Proving Temple's hypothesis for ¹A₁, ³A₁ and ³B₂ in BH₂⁵⁺ (isosceles triangle with apex angle 45°, R = 1 bohr)

Two electrons move in the continuum around fixed nuclei: H(1) and H(2) are each a distance R from B, at an angle of 45°, where R = 1. In atomic units Ĥ = h₁ + h₂ + 1/r₁₂, with h = −∇²/2 − 1/r_H(1) − 5/r_B − 1/r_H(2). Energies omit the nuclear repulsion, 1/0.765 + 2·5/1 ≈ 11.307. The point group is C2v, with H(1) at (0, 0.38, −0.66), B at (0, 0, 0.26) and H(2) at (0, −0.38, −0.66). In each of the sectors ¹A₁ (totally symmetric), ³A₁ and ³B₂ (transforming like y), the levels are E₀ ≤ E₁ ≤ …, with each multiplet counted once. How much repulsion must a bound on E₁ keep for Temple's inequality to bound E₀?

Bounds are rounded outwards (lower ones and ρ down, upper ones up). Gaps and widths come from the printed numbers, and the gaps are rounded up.

For a normalized ψ of K symmetrized correlated Gaussians, λ = ⟨Ĥ⟩ is an upper bound and r = (Ĥ − λ)ψ is the residual. If λ < ρ ≤ E₁, then (Ĥ − E₀)(Ĥ − ρ) ≥ 0, which gives Temple's E₀ ≥ λ − ‖r‖²/(ρ − λ). Even with half its kinetic energy, h is certified to stay above −29. So with T the electrons' kinetic energy and any s > 0, Ĥ + c ≥ (T + s)/2 for c = 58 + s/2. Dividing the product by Ĥ + c discounts the residual's short wavelengths, and gives the weighted bound E₀ ≥ λ − μ(ρ + c)/(ρ − λ) for a certified μ ≥ 2⟨r|(T + s)⁻¹|r⟩. Both norms are rounded up far enough to cover the rounding of λ.

The states of h below −2 are counted by the eigenvalues above 1 of its Birman–Schwinger kernel. Expanding that in 1518 Sturmians, with a bound on the rest, shows that eigenvalue number 15 is at most 0.912, so there are only 14: 7×a₁ + 3×b₂ + 3×b₁ + a₂. Gaussian orbitals |i⟩ approximate those, and 7×a₁ + 4×b₂ + 3×b₁ + a₂ more, marked °, allow for correlation. Bounds on their residuals prove h ≥ Σ eᵢ|i⟩⟨i| − 2(1 − P), where P projects on all 29. These are the main ones used below, with their radius about the centre of charge, their mean inverse distance from each kind of centre (which shows where they sit) and their e:

orbital | √⟨r²⟩ | ⟨1/r_H(1)⟩ | ⟨1/r_B⟩ | e
1a₁ | 0.428 | 1.01 | 4.99 | −14.516
2a₁ | 0.877 | 1.69 | 1.36 | −6.087
1b₂ | 0.982 | 1.03 | 1.32 | −4.975
3a₁ | 1.3 | 0.65 | 1.34 | −4.379
4a₁ | 1.5 | 0.95 | 0.89 | −2.978
2b₂ | 1.5 | 0.93 | 0.83 | −2.900
5a₁ | 2.0 | 0.71 | 0.68 | −2.653
3b₂ | 2.2 | 0.55 | 0.65 | −2.366
7a₁ | 2.6 | 0.40 | 0.64 | −2.145
8a₁° | 1.7 | 0.97 | 0.95 | −1.344
4b₂° | 1.7 | 0.92 | 1.00 | −1.170
9a₁° | 1.7 | 1.23 | 1.03 | −0.846
5b₂° | 1.6 | 1.53 | 0.95 | −0.695
10a₁° | 1.9 | 0.92 | 1.05 | −0.598
6b₂° | 0.88 | 1.36 | 1.51 | 0.210
13a₁° | 0.70 | 1.36 | 3.69 | 4.952
14a₁° | 0.67 | 0.96 | 7.17 | 9.345

Without repulsion a configuration has its bare energy, the sum of its e. A state with an electron outside P is only known to lie above −14.516 − 2 = −16.516, a ceiling on every bound from these orbitals. Bazley's projection restores part of the repulsion: by Cauchy–Schwarz, 1/r₁₂ is at least the operator that is (Q r₁₂ Q)⁻¹ on a set Q of configurations and 0 elsewhere, so that replacement lowers every level. A bound is set either by an eigenvalue of the matrix inside Q or by something left outside. Q starts from the lowest two configurations. Each later step adds the lowest one outside if that holds the bound down, and otherwise the one that gains most at that step. The first few give a certificate: with their bare energies D on a diagonal and a rounded matrix M ≥ Q r₁₂ Q, completing squares in D + M⁻¹ − x leaves as many negative ones as there are eigenvalues below x. That is done with the exact M⁻¹ and shown rounded, without terms under 0.0005, and rounding M and x can leave it a little below the table's row for the same configurations. The conclusions use each table's last row, and not these short certificates. Each table also shows how far below λ the two bounds on E₀ fall with that ρ, rounded up.

¹A₁ has 14·15/2 (a₁⊗a₁) + 7·8/2 (b₂⊗b₂) + 6·7/2 (b₁⊗b₁) + 2·3/2 (a₂⊗a₂) = 157 configurations. With K = 128 (30 s), λ = −26.0681708, ‖r‖² = 2.94, s = 20, c = 68 and μ = 2.58×10⁻⁶.

added to Q | its bare energy | ρ set by | ρ | ρ − λ | Temple gap | weighted gap
nothing |  | 1a₁ 2a₁ | −20.603 | 5.4651708 | 0.538 | 0.0000224
(1a₁)² | −14.516 − 14.516 = −29.032 | 1a₁ 2a₁ | −20.603 | 5.4651708 | 0.538 | 0.0000224
1a₁ 2a₁ | −14.516 − 6.087 = −20.603 | Q's matrix | −19.560 | 6.5081708 | 0.452 | 0.0000193
1a₁ 4a₁ | −14.516 − 2.978 = −17.494 | Q's matrix | −19.530 | 6.5381708 | 0.450 | 0.0000192
1a₁ 8a₁° | −14.516 − 1.344 = −15.860 | Q's matrix | −19.501 | 6.5671708 | 0.448 | 0.0000191
1a₁ 13a₁° | −14.516 + 4.952 = −9.564 | Q's matrix | −19.471 | 6.5971708 | 0.446 | 0.0000190
1a₁ 5a₁ | −14.516 − 2.653 = −17.169 | Q's matrix | −19.444 | 6.6241708 | 0.444 | 0.0000190
all 157 |  | Q's matrix | −19.367 | 6.7011708 | 0.439 | 0.0000188

Dropping the repulsion already gives ρ > λ. For the first three, with x = −19.532:

rows of M | rows of M⁻¹, to four decimals | diagonal of D + M⁻¹ − x
0.440  −0.089  −0.028 | 2.3236  0.2276  0.0753 | −7.1764
−0.089  0.983  −0.225 | 0.2276  1.0747  0.1606 | 0.0037
−0.028  −0.225  1.545 | 0.0753  0.1606  0.6720 | 2.7100

The quadratic form is about −7.176(v₁ − 0.032v₂ − 0.010v₃)² + 2.711(v₃ + 0.060v₂)² + 0.0011v₂². Outside Q nothing is below 1a₁ 3a₁ at −18.895, so E₁ ≥ −19.532, against the table's −19.530.

³A₁ has 14·13/2 (a₁⊗a₁) + 7·6/2 (b₂⊗b₂) + 6·5/2 (b₁⊗b₁) + 2·1/2 (a₂⊗a₂) = 128 configurations. With K = 256 (100 s), λ = −19.511784, ‖r‖² = 2.46, s = 20, c = 68 and μ = 4.96×10⁻⁶.

added to Q | its bare energy | ρ set by | ρ | ρ − λ | Temple gap | weighted gap
nothing |  | 1a₁ 3a₁ | −18.895 | 0.616784 | 3.99 | 0.000395
1a₁ 2a₁ | −14.516 − 6.087 = −20.603 | 1a₁ 3a₁ | −18.895 | 0.616784 | 3.99 | 0.000395
1a₁ 3a₁ | −14.516 − 4.379 = −18.895 | Q's matrix | −17.998 | 1.513784 | 1.63 | 0.000164
1a₁ 7a₁ | −14.516 − 2.145 = −16.661 | Q's matrix | −17.972 | 1.539784 | 1.60 | 0.000162
1a₁ 10a₁° | −14.516 − 0.598 = −15.114 | Q's matrix | −17.947 | 1.564784 | 1.58 | 0.000159
1a₁ 9a₁° | −14.516 − 0.846 = −15.362 | Q's matrix | −17.938 | 1.573784 | 1.57 | 0.000158
1a₁ 14a₁° | −14.516 + 9.345 = −5.171 | Q's matrix | −17.927 | 1.584784 | 1.56 | 0.000157
all 128 |  | Q's matrix | −17.889 | 1.622784 | 1.52 | 0.000154

Dropping the repulsion already gives ρ > λ. For the first three, with x = −17.973:

rows of M | rows of M⁻¹, to four decimals | diagonal of D + M⁻¹ − x
1.034  −0.065  −0.015 | 0.9711  0.0603  0.0145 | −1.6589
−0.065  1.122  −0.313 | 0.0603  0.9300  0.1265 | 0.0080
−0.015  −0.313  2.309 | 0.0145  0.1265  0.4503 | 1.7623

The quadratic form is about 1.762(v₃ + 0.008v₁ + 0.072v₂)² − 1.659(v₁ − 0.036v₂)² + 0.0011v₂². Outside Q nothing is below 1a₁ 4a₁ at −17.494, so E₁ ≥ −17.973, against the table's −17.972.

³B₂ has 14·7 (a₁⊗b₂) + 6·2 (b₁⊗a₂) = 110 configurations. With K = 256 (100 s), λ = −18.358620, ‖r‖² = 2.05, s = 20, c = 68 and μ = 8.84×10⁻⁶.

added to Q | its bare energy | ρ set by | ρ | ρ − λ | Temple gap | weighted gap
nothing |  | 1a₁ 2b₂ | −17.416 | 0.942620 | 2.18 | 0.000475
1a₁ 1b₂ | −14.516 − 4.975 = −19.491 | 1a₁ 2b₂ | −17.416 | 0.942620 | 2.18 | 0.000475
1a₁ 2b₂ | −14.516 − 2.900 = −17.416 | 1a₁ 3b₂ | −16.882 | 1.476620 | 1.39 | 0.000307
1a₁ 3b₂ | −14.516 − 2.366 = −16.882 | Q's matrix | −16.739 | 1.619620 | 1.27 | 0.000280
1a₁ 4b₂° | −14.516 − 1.170 = −15.686 | Q's matrix | −16.708 | 1.650620 | 1.25 | 0.000275
1a₁ 5b₂° | −14.516 − 0.695 = −15.211 | Q's matrix | −16.698 | 1.660620 | 1.24 | 0.000274
1a₁ 6b₂° | −14.516 + 0.210 = −14.306 | Q's matrix | −16.689 | 1.669620 | 1.23 | 0.000272
all 110 |  | Q's matrix | −16.672 | 1.686620 | 1.22 | 0.000270

Dropping the repulsion already gives ρ > λ. For the first three, with x = −16.74:

rows of M | rows of M⁻¹, to four decimals | diagonal of D + M⁻¹ − x
1.006  −0.136  −0.260 | 1.0385  0.0873  0.1265 | −1.7125
−0.136  1.505  0.078 | 0.0873  0.6731  −0.0143 | −0.0029
−0.260  0.078  2.081 | 0.1265  −0.0143  0.4969 | 0.3549

The quadratic form is about −1.712(v₁ − 0.051v₂ − 0.074v₃)² + 0.364(v₃ − 0.022v₂)² + 0.0014v₂². Outside Q nothing is below the ceiling at −16.516, so E₁ ≥ −16.74, against the table's −16.739.

Below, E₀ is enclosed by λ and the smallest gap. Separate Ritz calculations bound E₁ from above. The width of E₀'s enclosure is given relative to the ionization energy (the ion's ground energy, from a separate trial function, less this level's upper bound: −14.514 + 26.068 = 11.554 for ¹A₁, −14.514 + 19.511 = 4.997 for ³A₁, −14.514 + 18.358 = 3.844 for ³B₂).

sector | leading configurations of E₀ → E₁ (uncertified) | E₀ | width | E₁ | E₁ − E₀
¹A₁ | (1a₁)² (98%) → 1a₁ 2a₁ (97%) | [−26.0681896, −26.0681708] | 0.00016% | [−19.367, −19.324] | [6.701, 6.745]
³A₁ | 1a₁ 2a₁ (99%) → 1a₁ 3a₁ (97%) | [−19.511938, −19.511784] | 0.0031% | [−17.889, −17.877] | [1.622, 1.635]
³B₂ | 1a₁ 1b₂ (98%) → 1a₁ 2b₂ (98%) | [−18.358890, −18.358620] | 0.0070% | [−16.672, −16.631] | [1.686, 1.728]

The second Ritz value of ψ's Gaussians, −19.270 in ¹A₁, is above E₁ and would be a false ρ. The lowest triplet is ³A₁, as the same methods give ³B₂ ≥ −18.358890, ³B₁ ≥ −18.198 and at least −16.516 in every other sector.